Pairing of 8 active neutrons in orbits of a spherical Nilsson potential: quasi-spin bounds

Above a frozen core, the model keeps seven levels (0p3/2, 0p1/2, 0d5/2, 1s1/2, 0d3/2, 0f7/2, 1p3/2) at ε = 0, 1.5, 7.4, 9.3, 9.8, 14.6, 17.2 MeV, with room for 2, 1, 3, 1, 2, 4, 2 time-reversed pairs. Of the 8 neutrons, one in 0p3/2 and one in 1p3/2 stay unpaired (seniority 2), and their fixed energy 17.2 is left out. With p_j pairs in level j, and S₊ = Σ S_j₊ creating a pair in any state,
H = 3 p₂ + 14.8 p₃ + 18.6 p₄ + 19.6 p₅ + 29.2 p₆ + 34.4 p₇ − G S₊S₋, G = 2 MeV.
Bound the lowest energy E in this sector.

Bounds are rounded outwards (lower ones down, upper ones up), and the terms that go into them to the safe side. Gaps come from the printed numbers, unless stated otherwise.

Blocking leaves Ω = 1, 1, 3, 1, 2, 4, 1 places for 3 pairs. The levels are quasi-spins 1/2, 1/2, 3/2, 1/2, 1, 2, 1/2, with S_j₊S_j₋ = p_j(Ω_j − p_j + 1). The Fermi sea p = (1, 1, 1, 0, 0, 0, 0) gives E ≤ 17.8 − 2·(1·1 + 1·1 + 1·3) = 7.8. The total quasi-spin is ≤ 13/2, so its Casimir gives S₊S₋ ≤ 3·11 = 33 and E ≥ 17.8 − 2·33 = −48.2. The state φ that attains 33 fills each level to 3/13, and has energy (3/13)·256.4 − 66 ≤ −6.83.

Cauchy–Schwarz. With weights w = 0.179, 0.144, 0.234, 0.068, 0.131, 0.2, 0.044 of sum 1, S₊S₋ ≤ Σ S_j₊S_j₋/w_j, so H ≥ Σ f_j(p_j) with convex f_j:
f₁ = −(2/0.179) p(2 − p), increments −11.17
f₂ = 3 p − (2/0.144) p(2 − p), increments −10.89
f₃ = 14.8 p − (2/0.234) p(4 − p), increments −10.84, 6.25, 23.35
f₄ = 18.6 p − (2/0.068) p(2 − p), increments −10.81
f₅ = 19.6 p − (2/0.131) p(3 − p), increments −10.93, 19.60
f₆ = 29.2 p − (2/0.2) p(5 − p), increments −10.80, 9.20, 29.20, 49.20
f₇ = 34.4 p − (2/0.044) p(2 − p), increments −11.05
The 3 smallest increments end at −10.93 (next: −10.89) and give p = (1, 0, 0, 0, 1, 0, 1), so E ≥ −11.174 + 0 + 0 + 0 − 10.935 + 0 − 11.055 ≥ −33.17.

Schur complement. The state φ draws 3 of 13 places without replacement, so its energy variance is (3·10/12)·[6374.32/13 − (256.4/13)²] ≤ 253.332. Orthogonal to φ the quasi-spin is ≤ 11/2, so S₊S₋ ≤ 2·10 and H ≥ 17.8 − 2·20 = −22.2. With φ's energy rounded down, the lower root of (−6.831 − E)(−22.2 − E) = 253.332 gives E ≥ −32.19.

Two-level pieces. Write H as a sum of six pieces, each with one step of the spectrum and a share of G, so that E is at least the sum of their minima. With q pairs above level k, a piece is tridiagonal in q, for two quasi-spins that Perron–Frobenius makes maximal.
k | piece | quasi-spins | q | lowest ≥
1 | 3 q − 0.12 S₊S₋ | 1/2, 6 | 2 to 3 | 3.055
2 | 11.8 q − 0.94 S₊S₋ | 1, 11/2 | 1 to 3 | −6.172
3 | 3.8 q − 0.32 S₊S₋ | 5/2, 4 | 0 to 3 | −5.711
4 | 1 q − 0.08 S₊S₋ | 3, 7/2 | 0 to 3 | −1.595
5 | 9.6 q − 0.52 S₊S₋ | 4, 5/2 | 0 to 3 | −11.766
6 | 5.2 q − 0.02 S₊S₋ | 6, 1/2 | 0 to 1 | −0.603
Piece 1 has diagonal (3.24, 5.4) and off-diagonal −0.12·(√30). Shifted by −3.055, its pivots are 0.185, 0.0099 > 0.
Piece 2 has diagonal (−0.42, 2.92, 10.02) and off-diagonal −0.94·(√40, √54). Shifted by 6.172, its pivots are 5.75, 2.95, 0.0031 > 0.
Piece 6 has diagonal (−0.6, 4.74) and off-diagonal −0.02·(√30). Shifted by 0.603, its pivots are 0.00300, 1.3 > 0.
Summing all six, E ≥ −22.80.

Barta. No off-diagonal element of H is positive, so E is at least the least local energy Hψ/ψ of any ψ > 0. With the amplitude Π x_j^p_j on each placement of the 3 pairs, Hψ/ψ = Σ 2ε_j p_j − G[3 + (Σ p_j/x_j)(Σ (Ω_j − p_j) x_j)]. For x = 1, 0.9422, 0.4942, 0.4282, 0.4156, 0.3144, 0.2774, the five lowest of the 55 fillings p and the highest are
(0, 0, 3, 0, 0, 0, 0): 44.4 − 2·(3 + 6.0705·4.7366) ≥ −19.11
(1, 0, 2, 0, 0, 0, 0): 29.6 − 2·(3 + 5.047·4.2308) ≥ −19.11
(1, 1, 1, 0, 0, 0, 0): 17.8 − 2·(3 + 4.085·3.7828) ≥ −19.11
(0, 0, 2, 1, 0, 0, 0): 48.2 − 2·(3 + 6.383·4.8026) ≥ −19.11
(0, 0, 0, 1, 2, 0, 0): 57.8 − 2·(3 + 7.148·4.9598) ≥ −19.11
(0, 1, 0, 0, 0, 1, 1): 66.6 − 2·(3 + 7.847·4.6852) ≥ −12.93
So E ≥ −19.11.

The projected BCS state (S₁₊ + 0.87 S₂₊ + 0.49 S₃₊ + 0.42 S₄₊ + 0.4 S₅₊ + 0.29 S₆₊ + 0.25 S₇₊)³|blocked⟩/3! has a squared norm of about 3.75, the t³ coefficient of (1 + t) (1 + 0.7569 t) (1 + 0.2401 t)³ (1 + 0.1764 t) (1 + 0.16 t)² (1 + 0.0841 t)⁴ (1 + 0.0625 t). It has ⟨p⟩ ≈ 0.635, 0.560, 0.769, 0.197, 0.362, 0.402, 0.0758 and, from unrounded values, Σ 2ε_j⟨p_j⟩ ≤ 38.1426 and ⟨S₊S₋⟩ ≥ 27.69945, so E ≤ 38.1426 − 2·27.69945 ≤ −17.256. Barta's least and greatest local energies Hψ/ψ for a converged ψ > 0 (55 components, 30 ms) give −17.283 ≤ E ≤ −17.282, with ⟨p⟩ ≈ 0.635, 0.561, 0.768, 0.194, 0.363, 0.402, 0.0767. That upper bound is a gain of 25.082 MeV on the sea, of which this projected state misses 0.10%.

The column G = 2 gives the gap from each lower bound above to −17.282, as a share of that gain. The other two use their own gains, and retuned, unrounded bounds.
method | G = 0.5 | G = 2 | G = 8 | time
Casimir | 904% | 123% | 21% | <1 ms
Cauchy–Schwarz | 423% | 63% | 26% | 70 ms
Schur | 881% | 59% | 0.71% | <1 ms
two-level pieces | 219% | 22% | 1.0% | 0.2 s
Barta | 71% | 7.3% | 0.24% | 50 ms